Cutting a C₈H₆ anion with one triangle and one pentagon into fragments: lower bounds in the Hubbard model

The neutral parent is C₈H₆, with the SMILES C=CC1=C2C=CC=C21. Its eight carbons, numbered in that order, have one π orbital each, and the nine bonds are 1–2–…–8, 3–8 and 4–8. The Hamiltonian is H = −t Σ hᵢⱼ + U Σ nᵢ↑nᵢ↓, where hᵢⱼ = Σσ (c†ᵢσ cⱼσ + h.c.) hops along a bond. Here t = 1 and U = 12, so energies are in units of t.

We bound E₀, the lowest energy of this finite lattice model with nine π electrons, using interacting pieces of at most six atoms.

Bounds are rounded outwards (lower ones down, upper ones up). Gaps and percentages come from the printed numbers.

From above, the best determinant found gives 8.962 and a Lanczos vector of spin 1/2 over 3920 determinants gives E₀ ≤ 8.012, with a hopping energy of −5.42. For a lower bound, put xᵢ = nᵢ − 1 and qᵢ = xᵢ²/2. Since Σxᵢ = 1, the on-site terms equal 12Σqᵢ + 6, and any multiple μ(Σxᵢ − 1) can be subtracted. If H is cut into pieces, E₀ is at least the sum of their lowest eigenvalues, each taken over all electron numbers N and spins S (Anderson's bound).

Start with the connected triples. Each term is shared equally among those of the 11 pieces that contain it. Here μ = 4.2, which leaves a constant of 10.2. Like pieces share a row.

piece | how many | N, S | energy ≥
−h₁₂ − (1/3)h₂₃ + 12q₁ + 4q₂ + 2q₃ − 4.2x₁ − 1.4x₂ − 0.7x₃ | 1 | 3, 1/2 | −0.572
−(1/3)(h₂₃ + h₃₄) + 4q₂ + 2(q₃ + q₄) − 1.4x₂ − 0.7(x₃ + x₄) | 2 | 3, 1/2 | −0.265
−(1/3)(h₃₄ + h₄₅) + 2(q₃ + q₄) + 3q₅ − 0.7(x₃ + x₄) − 1.05x₅ | 4 | 3, 1/2 | −0.279
−(1/3)(h₃₄ + h₃₈ + h₄₈) + 2(q₃ + q₄ + q₈) − 0.7(x₃ + x₄ + x₈) | 1 | 4, 1 | −0.367
−(1/3)h₄₅ − 0.5h₅₆ + 2q₄ + 3q₅ + 4q₆ − 0.7x₄ − 1.05x₅ − 1.4x₆ | 2 | 3, 1/2 | −0.337
−0.5(h₅₆ + h₆₇) + 3(q₅ + q₇) + 4q₆ − 1.05(x₅ + x₇) − 1.4x₆ | 1 | 3, 1/2 | −0.403

So E₀ ≥ 10.2 − 0.572 − 2×0.265 − 4×0.279 − 0.367 − 2×0.337 − 0.403 = 6.538. The pieces' ground states disagree: ⟨h₃₄⟩ is 0.67 in {3, 4, 8} but 0.94 in {2, 3, 4} (the symmetry-averaged trial state has 0.50), and ⟨q₃⟩ is 0.010 in {1, 2, 3} but 0.167 in {3, 4, 8} (the trial state has 0.101). Moving a little of a term to the piece where it contributes the higher energy raises the sum.

The next table tunes the shares, then adds a free-electron piece that spans the whole graph (its minimum is −Σ|one-electron levels|), and then lets overlapping pieces trade terms Sᵢ·Sⱼ, xᵢxⱼ and longer hops that cancel in the sum. Each entry has its own tuned μ. A piece that lies inside a larger one is dropped. A linking piece is a bond that those rings miss, with its neighbours if that makes at most six.

pieces | how many | atoms in each | equal | tuned | free piece | trades | gap/hopping energy | seconds
bonds | 9 | 2 | 4.908 | 4.994 | 5.536 | 5.536 | 46% | 1.3
stars (an atom and its neighbours) | 7 | 3–4 | 7.122 | 7.536 | 7.536 | 7.539 | 8.7% | 3.2
connected triples | 11 | 3 | 6.593 | 7.484 | 7.484 | 7.484 | 9.7% | 3.7
connected sets of four | 14 | 4 | 6.893 | 7.643 | 7.643 | 7.708 | 5.6% | 7.7
fused triangles and pentagons (joined in pairs where they share a bond) with linking pieces | 2 | 5–6 | 7.748 | 7.942 | 7.942 | 7.942 | 1.3% | 8.5
bonds with all their neighbours | 8 | 4–5 | 7.183 | 7.790 | 7.790 | 7.841 | 3.2% | 12

For the fused triangles and pentagons with linking pieces, the three steps remove 73%, 0% and 0% of the equal shares' gap.

Here is a whole certificate on the fused triangles and pentagons with linking pieces, with the shares from the column “tuned” rounded. Here μ = 4.11, which leaves a constant of 10.11. A piece's slack is its mean in the trial state less its bound.

piece | copies | N, S | energy ≥ | slack
−(h₁₂ + h₂₃) − 0.28(h₃₄ + h₃₈) − 0.13h₄₈ + 12(q₁ + q₂) + 8.3q₃ + 1.22(q₄ + q₈) − 4.11(x₁ + x₂) − 3.29x₃ − 0.36(x₄ + x₈) | 1 | 5, 1/2 | −0.662 | 0.041
−0.72(h₃₄ + h₃₈) − (h₄₅ + h₅₆ + h₆₇ + h₇₈) − 0.87h₄₈ + 3.7q₃ + 10.78(q₄ + q₈) + 12(q₅ + q₆ + q₇) − 0.82x₃ − 3.75(x₄ + x₈) − 4.11(x₅ + x₆ + x₇) | 1 | 7, 1/2 | −1.509 | 0.031

So E₀ ≥ 10.11 − 0.662 − 1.509 = 7.939. The slacks add up to 0.072, which is this certificate's gap up to rounding, and 57% of that lies in the piece on {1, 2, 3, 4, 8}. The best entry in the table of all the cuts gives 7.942 ≤ E₀ ≤ 8.012.